Two-mode Dicke model of 4 + 1 qubits with a diamagnetic term

Qubits with Pauli matrices X, Y, Z form groups of N = 4 and 1, and Σₛ sums over group s. They couple to two untruncated modes through q = a + a†, q′ = b + b† and yₛ = ΣₛXᵢ/√Nₛ. In units of a's quantum,
H = a†a + 4b†b + 0.125Σ₁Zᵢ + Σ₂Zᵢ + 0.1q² + 0.5qy₁ + 0.2qy₂ − 0.25q′y₁ + 0.2q′y₂.
Enclose the ground energy E over all spin sectors, and ⟨q²⟩.

Bounds are rounded outwards (lower ones down, upper ones up), and product states' energies are rounded up. Gaps come from the printed numbers.

With |A|² = A†A, a†a = |a − a†|²/4 + q²/4 − 1/2, so the commuting coordinates x = (q, q′, y₁, y₂) have the potential xᵀKx/4, with K = [1.4, 0, 1, 0.4; 0, 4, −0.5, 0.4; 1, −0.5, 0, 0; 0.4, 0.4, 0, 0]. The qubits' splittings are Δ = 0.25, 2. If each group were an oscillator (Holstein–Primakoff), the squared frequencies would be the eigenvalues of diag(1, 4, 0.25, 2)(K + diag(0, 0, 0.25, 2)), so z⁴ − 21.4625z³ + 91.2375z² − 81.988z − 11.512 = 0 and z ≈ −0.123, 1.44, 4.02, 16.1. A negative root means that ⟨X⟩ = 0 is unstable at large N, so there is no estimate. A product state with ⟨X⟩ = 0.951, 0.235, and each mode in its best Gaussian state, gives E ≤ −1.7923. Ritz's method on 4960 permutation-symmetric states about ⟨X⟩ = 0 gives E ≤ −1.8341, a gain of C ≈ 0.0418.

From below, subtract |A|²/4 for one operator A on each mode and each qubit, as if the ground state were a Gaussian in x.
For a: A = (a − a†) + 1.16q − 0.002q′ + 0.848y₁ + 0.129y₂. Its commutator leaves (1.16 − 1)/2 = 0.08.
For b: A = 2(b − b†) − 0.004q + 1.997q′ − 0.245y₁ + 0.135y₂. Its commutator leaves (3.994 − 4)/2 = −0.003.
For a qubit of group 1: A = −icY + 0.9(X − y₁/√4) + (0.145q − 0.02q′ + 0.16y₁ − 0.006y₂)/√4. Its own X has the weight 0.9 + (0.16 − 0.9)/4 = 0.715, so c = 0.25/0.715 ≈ 0.34965 makes the commutator supply 0.125Z. In the sum over the group, Σ(X − y/√N)² = N − y² and its cross terms cancel, so the group costs 4(c² + 0.9²)/4 ≤ 0.9323.
For the single qubit: A = −icY + 0.174q + 0.09q′ − 0.052y₁ + 1.438y₂, with c = 2/1.438. Adding 1.452²(y₂² − 1)/4 = 0 makes its cost (c² + 1.452²)/4 ≤ 1.0107.
Let W's rows be the linear forms in x that end each A. What is left of K is
K + diag(0, 0, 0.9², 1.452²) − WᵀW = [0.003083, −0.002452, 0.001188, 0.001558; −0.002452, 0.003487, −0.001159, 0.001123; 0.001188, −0.001159, 0.002567, −0.000581; 0.001558, 0.001123, −0.000581, 0.005558].
That is positive semidefinite, with the nonzero pivots 0.0031, 0.0015, 0.0021, 7.9e-4, so E ≥ 0.08 − 0.003 − 0.9323 − 1.0107 = −1.866.

With more digits, and with parts of W left out:
restriction | lower bound | gap/C | time
no x in the modes' A (adiabatic) | −4.384 | 61 | 10 ms
W diagonal | −2.853 | 24 | 10 ms
no q or q′ in the qubits' A | −1.887 | 1.3 | 10 ms
no y in the modes' A | −2.364 | 13 | 10 ms
no restriction | −1.8612 | 0.65 | 10 ms

Re-optimized squares give H + 0.05q² ≥ −1.7387 and H − 0.05q² ≥ −2.0208. Subtracting E ≤ −1.8341 and dividing shows 1.908 ≤ ⟨q²⟩ ≤ 3.734 in the ground state, where a's vacuum has 1.

With one thing changed, and C taken afresh in each row:
change | product state's ⟨X⟩ | its energy | oscillator estimate | E | gap/C
mode–qubit couplings × 0.25 | 0, 0 | −1.4083920 | −1.4202509 | [−1.4200833, −1.4200733] | 8.6e-4
× 0.5 | 0, 0 | −1.40839 | −1.47071 | [−1.46280, −1.46223] | 0.011
× 0.75 | 0.828, 0.114 | −1.494 | unstable | [−1.582, −1.571] | 0.14
× 1.5 | 0.991, 0.525 | −2.842 | unstable | [−2.899, −2.873] | 0.84
× 2 | 0.997, 0.762 | −4.489 | unstable | [−4.541, −4.515] | 1.0
each N × 4 | 0.951, 0.235 | −7.444 | unstable | [−7.502, −7.473] | 1.0
each N × 20 | 0.951, 0.235 | −37.586 | unstable | [−37.643, −37.615] | 0.97